Orientation of ICP in 20 kV/cm and 8 GW/cm²

Treat ICP as a rigid linear rotor with B = 1.525 GHz. A static field of 20 kV/cm acts on its dipole of 0.68 D, and a nonresonant laser of 8 GW/cm², polarized along that field, acts on its polarizability anisotropy of 9.7 Å³ (B3LYP/def2-TZVPPD). The coupling is 0.5034 GHz per D·kV/cm and 0.3163 GHz per Å³·GW/cm². In units of B, rounded, with constants dropped and nuclear spin ignored,

H = J² − 4.49 cos θ − 16.1 cos²θ,

where θ is the angle between axis and field. The angular momentum J has projection M = 0 on the field. Bound the lowest energy E in this sector, and its ⟨cos θ⟩. All claims are about this model, not about experiment.

Bounds, including derived ones and the tabulated min U and max U, are rounded outwards (lower ones down, upper ones up). Slacks come from the printed numbers.

Put c = cos θ and write the state's θ dependence as f(c). Then H takes f to −(1 − c²)f″ + 2cf′ + (−4.49c − 16.1c²)f. Dropping the derivatives gives E ≥ −20.59, from c = 1. The field-free state f = 1 has ⟨c⟩ = 0 and ⟨c²⟩ = 1/3, so E ≤ −5.366.

For f = exp(∫W dc) the local energy is

U = −4.49c − 16.1c² + 2cW − (1 − c²)(W′ + W²),

and Barta's inequalities put E between its least and greatest values on [−1, 1]. The least is concave in W, so finding a good polynomial W is a convex problem.

W = 2.2 gives U = −4.84 − 0.09c − 11.26c², with minima −16.01 at c = −1 and −16.19 at c = 1.

W = 2.3 + 1.5c gives U = −6.79 − 6.79c − 8.56c² + 6.9c³ + 2.25c⁴, with minima −13.210 at c = −1 and −13.344 at c = 0.87.

W = 2.979 + 1.5206c − 0.734c² gives U ≈ −10.39504 − 6.12373c − 0.60281c² + 8.35598c³ − 2.5997c⁴ − 2.23224c⁵ + 0.53876c⁶, with minima −13.0588 at c = −1, −13.0588 at c = 0.77 and −13.0588 at c = 1.

In the table, Ritz's upper bound uses a polynomial f of one degree more than W. Degree 25 gives E ≤ −13.02072985, which is 7.65 below the field-free state's energy. Slack is the distance from min U up to that bound, relative to 7.65. The moments are those of the dual optimum, an uncertified distribution on the lowest points of U.

degree of W | min U | slack | max U | Ritz | ⟨c⟩ | ⟨c²⟩ | time
0 | −16.2 | 42% | −4.8 | −9.3 | 0.000 | 1.000 | 30 ms
1 | −13.35 | 4.3% | −5.6 | −11.8 | 0.772 | 0.786 | 50 ms
2 | −13.059 | 0.50% | −8.5 | −12.72 | 0.854 | 0.770 | 80 ms
3 | −13.0256 | 0.064% | −10.5 | −12.970 | 0.865 | 0.769 | 100 ms
5 | −13.02090 | 0.0022% | −12.43 | −13.02018 | 0.866 | 0.769 | 200 ms
7 | −13.0207372 | 9.6×10⁻⁵% | −12.36 | −13.0207278 | 0.866 | 0.769 | 300 ms

The state of degree 25 has ⟨c⟩ = 0.866 and ⟨c²⟩ = 0.769. Altogether −13.0207372 ≤ E ≤ −13.02072985, or about −19.86 GHz for ICP. Barta's lower bound is closer than Ritz's upper one at degree 0, 1, 2, 3 and 5. The constant W = 4.49/2 would make U flat, and the bound exact, if the cos²θ coupling were W² ≈ 5.04 in place of 16.1.

E is concave in the coupling x = 4.49 of cos θ, with slope −⟨cos θ⟩. Lower bounds on either side (each from its own W), with the Ritz bound at x (rounded up), therefore enclose the slope. W of degree 0 gives E ≥ −17 at x = −5.51 and E ≥ −22 at 14.49, so (−17 + 13)/10 ≤ ⟨cos θ⟩ ≤ (−13 + 22)/10, or −0.4 ≤ ⟨cos θ⟩ ≤ 0.9. W of degree 1 gives E ≥ −11.06 at x = 1.49 and E ≥ −15.68 at 7.49, so (−11.06 + 13.02)/3 ≤ ⟨cos θ⟩ ≤ (−13.02 + 15.68)/3, or 0.65 ≤ ⟨cos θ⟩ ≤ 0.89. W of degree 7 gives E ≥ −12.934113 at x = 4.39 and E ≥ −13.107391 at 4.59, so (−12.934113 + 13.020729)/0.1 ≤ ⟨cos θ⟩ ≤ (−13.020729 + 13.107391)/0.1, or 0.86616 ≤ ⟨cos θ⟩ ≤ 0.86662. The mean dipole of ICP along the field is between 0.58898 and 0.58931 D.

Gaps and ratios use the printed bounds unless stated. Intermediate decimals and uncertified values are each rounded from full precision. The final lower bound is the table's at degree 7.